Density-matrix bounds for CP as its bond stretches, (7e, 7o)

The bond length is set to r = 1.3, 1.56, 1.9, 2.3, 2.7, 3.1 and 3.9 Å. At each point H is the Coulomb Hamiltonian of 7 electrons in the 7 natural orbitals of a ²A₁ CASSCF/cc-pVDZ solution, with 7 inner orbitals (5 a₁, 1 b₁, 1 b₂) kept full. The orbitals are instead those of ²B₁ at 2.3, 2.7, 3.1 and 3.9 Å. This finite model is defined by its integrals in double precision, and its lower bounds say nothing about the continuum.

Orbitals at 1.56 Å (C2v labels; main atomic weights):
1 (a₁): σ; C 2s 47%, P 3p 46%
2 (b₁), 3 (b₂): π; P 3p 51%, C 2p 48%
4 (a₁): σ on C; C 2p 66%, C 2s 26%
5 (b₁), 6 (b₂): π*; C 2p 52%, P 3p 48%
7 (a₁): σ*; P 3p 44%, C 2p 21%, C 2s 20%

E(r) is H's lowest doublet eigenvalue, in millihartree (mEh) from −378.452 hartree. The correlation energy will mean its depth below Φ, the high-spin determinant of these orbitals with most weight in that state. How do the lower bounds hold up along this path, and what do they prove about its shape?

Energy bounds are rounded outwards (lower ones down, upper ones up). The gaps and percentages that follow come from the printed numbers.

⟨H⟩ is linear in the one- and two-electron density matrices (the moments), so its minimum under conditions that every state obeys is a lower bound, here certified in interval arithmetic. The minimizing moments are called the optimum. With annihilators a, occupations n = a†a and their total N, ⟨B†B⟩ ≥ 0 for any linear combination B of monomials aa (D), a†a† (Q) or a†a (G). For aaa (T1) or a†aa (T2), the three-electron terms cancel in ⟨B†B + BB†⟩ ≥ 0. With S_z = S = 1/2, the sum rules are ⟨X(N↑ − 4)⟩ = ⟨X(N↓ − 3)⟩ = ⟨XS₊⟩ = 0 for X = 1 or a†a.

Full CI gives the trial state Ψ, which is numerically exact, so the gaps below are the lower bounds' own slack.
r | state | natural occupations | weight of Φ | correlation energy | E ≤
1.3 Å | ²A₁ | 1.98 1.94 1.94 1.00 0.06 0.06 0.01 | 0.93 | 88.3 | 10.115
1.56 Å | ²A₁ | 1.97 1.90 1.90 1.00 0.11 0.11 0.02 | 0.87 | 119 | −118.757
1.9 Å | ²A₁ | 1.95 1.80 1.80 1.01 0.20 0.20 0.04 | 0.76 | 168 | −73.71
2.3 Å | ²B₁ | 1.95 1.86 1.63 0.98 0.38 0.13 0.08 | 0.70 | 164 | −5.03
2.7 Å | ²B₁ | 1.95 1.65 1.28 1.00 0.72 0.35 0.05 | 0.42 | 226 | 28.007
3.1 Å | ²B₁ | 1.95 1.39 1.11 1.00 0.89 0.61 0.05 | 0.26 | 294 | 37.879
3.9 Å | ²B₁ | 1.95 1.13 1.02 1.00 0.98 0.87 0.05 | 0.16 | 389 | 41.324
At 2.7 Å, 3.1 Å and 3.9 Å, Φ is a poor reference. It may lie well above the Hartree–Fock determinant, which would make the relative gaps there look smaller.

Lower bounds, with each gap as a share of the correlation energy:
r | DQ | DQG | DQG+T1 | DQG+T1+T2
1.3 Å | −365 (425%) | 1.15 (10%) | 6.55 (4.0%) | 9.640 (0.54%)
1.56 Å | −675 (467%) | −133.59 (12%) | −125.27 (5.5%) | −119.844 (0.91%)
1.9 Å | −922 (505%) | −102.5 (17%) | −88.45 (8.8%) | −76.64 (1.7%)
2.3 Å | −1159 (704%) | −37.3 (20%) | −21.94 (10%) | −8.23 (2.0%)
2.7 Å | −1337 (604%) | 7.0 (9.3%) | 17.86 (4.5%) | 26.388 (0.72%)
3.1 Å | −1471 (513%) | 22.75 (5.1%) | 31.33 (2.2%) | 37.325 (0.19%)
3.9 Å | −1650 (435%) | 30.59 (2.8%) | 36.28 (1.3%) | 41.271 (0.014%)
mean seconds | 0.3 | 0.6 | 1.3 | 6.7

Next is the DQG optimum, uncertified. An eigenvalue is the least value of a condition's mean square over B with coefficients of norm 1 (– if above −10⁻⁵). At 1.9 Å, 2.3 Å, 2.7 Å, 3.1 Å and 3.9 Å another doublet is so close that the optimum may resemble a mixture of states.
r | DQG gap | largest difference from Ψ's occupations | T1 eigenvalue | T2 eigenvalue | gap closed by T1
1.3 Å | 8.965 | 0.0090 | −0.0083 | −0.011 | 60%
1.56 Å | 14.833 | 0.032 | −0.017 | −0.020 | 56%
1.9 Å | 28.79 | 0.27 | −0.038 | −0.046 | 49%
2.3 Å | 32.27 | 0.23 | −0.044 | −0.052 | 48%
2.7 Å | 21.007 | 0.21 | −0.044 | −0.065 | 52%
3.1 Å | 15.129 | 0.17 | −0.053 | −0.089 | 57%
3.9 Å | 10.734 | 0.12 | −0.051 | −0.097 | 53%

At 1.56 Å, Ψ has the leading weights |2221000⟩ 0.871, |2111110⟩ 0.022, |2021200⟩ 0.021 (digits are occupations of that point's natural orbitals, in order). The DQG optimum violates T2, for example on orbitals 2, 3 [π] and 4 [σ on C]. For B = a†₄↑a₃↓a₂↓ (braces are anticommutators), {B†, B} = n₂↓n₃↓(1−n₄↑) + (1−n₂↓)(1−n₃↓)n₄↑ = n₄↑ + n₂↓n₃↓ − n₂↓n₄↑ − n₃↓n₄↑ has the mean 0.008 in Ψ, but −0.007 in that optimum. Alone, this inequality gives E ≥ −133.52, closing 0.5% of the gap.

That optimum also violates T1, for example on orbitals 4 [σ on C] and 5 [π*]. For B = a₅↓a₄↓a₄↑, {B†, B} = n₄↑n₄↓n₅↓ + (1−n₄↑)(1−n₄↓)(1−n₅↓) = 1 − n₄↑ − n₄↓ − n₅↓ + n₄↑n₄↓ + n₄↑n₅↓ + n₄↓n₅↓ has the mean 0.004 in Ψ, but −0.005 in that optimum. Alone, this inequality gives E ≥ −133.55, closing 0.3% of the gap.

At 2.3 Å, where the DQG gap is largest in mEh, Ψ has the leading weights |2221000⟩ 0.702, |2201200⟩ 0.111, |2211100⟩ 0.056. The DQG optimum violates T1, for example on orbitals 4 [P 3pπ] and 7 [C 2pπ]. For B = a₇↑a₄↓a₄↑, {B†, B} = n₄↑n₄↓n₇↑ + (1−n₄↑)(1−n₄↓)(1−n₇↑) = 1 − n₄↑ − n₄↓ − n₇↑ + n₄↑n₄↓ + n₄↑n₇↑ + n₄↓n₇↑ has the mean 0.005 in Ψ, but −0.028 in that optimum. Alone, this inequality gains next to nothing.

That optimum also violates T2, for example on orbitals 3 [π], 4 [P 3pπ] and 7 [C 2pπ]. For B = a†₃↓a₇↑a₄↑, {B†, B} = (1−n₃↓)n₄↑n₇↑ + n₃↓(1−n₄↑)(1−n₇↑) = n₃↓ − n₃↓n₄↑ − n₃↓n₇↑ + n₄↑n₇↑ has the mean 0.010 in Ψ, but −0.020 in that optimum. Alone, this inequality gains next to nothing.

At 3.9 Å, Ψ has the leading weights |2111110⟩ 0.157, |2221000⟩ 0.155, |2201200⟩ 0.143. The DQG optimum violates T1, for example on orbitals 1 [C 2sσ], 6 [σ*] and 7 [C 2pπ]. For B = a₇↓a₆↓a₁↑, {B†, B} = n₁↑n₆↓n₇↓ + (1−n₁↑)(1−n₆↓)(1−n₇↓) = 1 − n₁↑ − n₆↓ − n₇↓ + n₁↑n₆↓ + n₁↑n₇↓ + n₆↓n₇↓ has the rounded mean 0.000 in Ψ, but −0.023 in that optimum. Alone, this inequality gains next to nothing.

One point's lower bound and another's upper bound enclose E(3.9 Å) − E(1.56 Å), which the trial energies put at 160.081.
conditions | at least | at most | width over that
DQG | 30.59 − (−118.757) = 149.347 | 41.324 − (−133.59) = 174.914 | 16%
DQG+T1 | 36.28 − (−118.757) = 155.037 | 41.324 − (−125.27) = 166.594 | 7.2%
DQG+T1+T2 | 41.271 − (−118.757) = 160.028 | 41.324 − (−119.844) = 161.168 | 0.71%
DQG proves that 1.56 Å is the lowest of these points in this orbital space, whereas DQ cannot rule out 1.3 Å, 1.9 Å, 2.3 Å, 2.7 Å, 3.1 Å or 3.9 Å.